Zero-point energy of ¹²⁰Sn¹²C from local energies

The ³Σ⁻ state of ¹²⁰Sn¹²C, not rotating and with electron spin ignored, is modelled in cm⁻¹ on the whole line by

H = −3.029 d²/dx² + V, V = 31390y² + 100y³ + 2200y⁴, y = 1 − e⁻ˣ < 1.

Here x = 1.4(r − 2.112) for a bond length r in Å, and the reduced mass 10.908 u gives the kinetic coefficient K = 3.029. V was fitted to B3LYP/def2-TZVPP energies from 1.86 to 2.51 Å (rms error 2 cm⁻¹ about its unrounded minimum) and made to keep a single well outside that range; the rounded numbers define H.

Enclose the lowest eigenvalue E₀, and test the spectroscopic formulas for ¹²⁰Sn¹²C against it. All claims are about this model, not about experiment.

Bounds, including any figure marked "at least", are rounded outwards (lower ones down, upper ones up). Slacks and percentages come from the printed numbers.

Expanding, V = 31390(x² − 0.9968x³ + 0.6486x⁴ + …). Perturbation theory then gives levels Y₀₀ + ωₑ(v + ½) − ωₑxₑ(v + ½)², with ωₑ = 2√(3.029·31390) = 616.701905, ωₑxₑ = 2.696147 and Dunham's constant Y₀₀ = 0.078396.

A Morse curve D(y − η)² has levels (2v + 1)√(KD)(1 − η) − K(v + ½)². With D = 31410 and η = −8×10⁻⁶, V minus that curve is about −2.01×10⁻⁶ − 0.5026y − 20y² + 100y³ + 2200y⁴, which is at least −0.053 (lowest at y = 0.059). So

E₀ ≥ √(3.029·31410)·1.000008 − 3.029/4 − 0.053 ≥ 307.64.

For A = d/dx + W(y), H = K A†A + U with U = V − KW² + K(1 − y)dW/dy, so E₀ ≥ min U. A linear W repeats the Morse comparison. A term wy² in W would cancel the 100y³ at w ≈ 0.162, and keeps U bounded below for |w| < √(2200/3.029) = 27.0. Take

W = −0.4984 + 101.83y + 0.16y²,
U ≈ 307.691 − 0.01774y − 19.24y² + 1.298y³ + 2200y⁴.

U has minima 307.649 at y = −0.066 and 307.648 at y = 0.066, so E₀ ≥ 307.64. That is no real gain over the Morse bound. It is still 0.11 under the best upper bound below, 307.7546075. In an uncertified grid solution the discarded K⟨A†A⟩ accounts for 0.00011 cm⁻¹, and the rest is the mean of U above the bound.

From above, take φ = exp(−101.5x − 102e⁻ˣ). Integrating by parts, 204⟨yⁿ⁺¹⟩ = (1 − n)⟨yⁿ⟩ + n⟨yⁿ⁻¹⟩, so ⟨y⟩ = 0.004902, ⟨y²⟩ = 0.00490196078, ⟨y³⟩ = 2.403×10⁻⁵ and ⟨y⁴⟩ = 7.18521×10⁻⁵. The kinetic energy is 3.029·101.5/2, and

E₀ ≤ ⟨H⟩ ≈ 153.721750 + 153.872549 + 0.002403 + 0.158075, at most 307.75478.

The local energy Hφ/φ ≈ 308.201 − 123.7y² + 100y³ + 2200y⁴ has variance σ² = 0.24450. Also V ≥ 31400y² − 1, which puts E₁ above 917.3. Temple's inequality, E₀ ≥ ⟨H⟩ − σ²/(E₁ − ⟨H⟩), then lowers ⟨H⟩ by 0.24450/(917.3 − 307.75478) ≈ 0.000401, to E₀ ≥ 307.75437.

Now multiply φ by a polynomial F(y). Any positive ψ gives Barta's bound E₀ ≥ min Hψ/ψ, which is the factorization with W = −ψ′/ψ; a linear program chooses F for it. Temple's bound uses the F of lowest energy (Ritz's). Each slack is the distance below 307.7546075, relative to the anharmonic shift |E₀ − ωₑ/2| = 0.596.

degree ≤ | Barta | slack | Temple | slack | Ritz (upper) | time
0 | 305.91 | 309% | 307.75437 | 0.040% | 307.75478 | 200 ms
2 | 307.64 | 19% | 307.754521 | 0.015% | 307.754635 | 400 ms
4 | 307.65 | 18% | 307.7546053 | 0.00037% | 307.7546080 | 600 ms
6 | 307.7517 | 0.49% | 307.7546074 | 1.7×10⁻⁵% | 307.7546075 | 600 ms
8 | 307.75449 | 0.020% | 307.7546074 | 1.7×10⁻⁵% | 307.7546075 | 1.2 s

Barta's certificate for degree ≤ 4 is F = 1 − 0.0013y + 0.083y² + 0.02y³ + 0.002y⁴. Its local energy dips to 307.650 at y = −0.073 and 307.650 at y = 0.065, while φ has an rms width of 0.070 in y. Sturm's theorem shows that neither F nor (H − 307.65)(Fφ)/φ has a root with y ≤ 1.

Barta's bound passes Temple's for φ alone at degree 8. For ¹²⁰Sn¹²C the best enclosure is 307.7546074 ≤ E₀ ≤ 307.7546075 cm⁻¹. Hence ωₑ/2 = 308.351 is too high by at least 0.59, ωₑ/2 − ωₑxₑ/4 = 307.6769 is too low by at least 0.077 and ωₑ/2 − ωₑxₑ/4 + Y₀₀ = 307.755312 is too high by at least 0.00070.

Gaps and ratios use the printed bounds unless stated. Intermediate decimals and uncertified values are each rounded from full precision. The final lower bound is the table's at degree 6, and the worked certificates are lower rungs.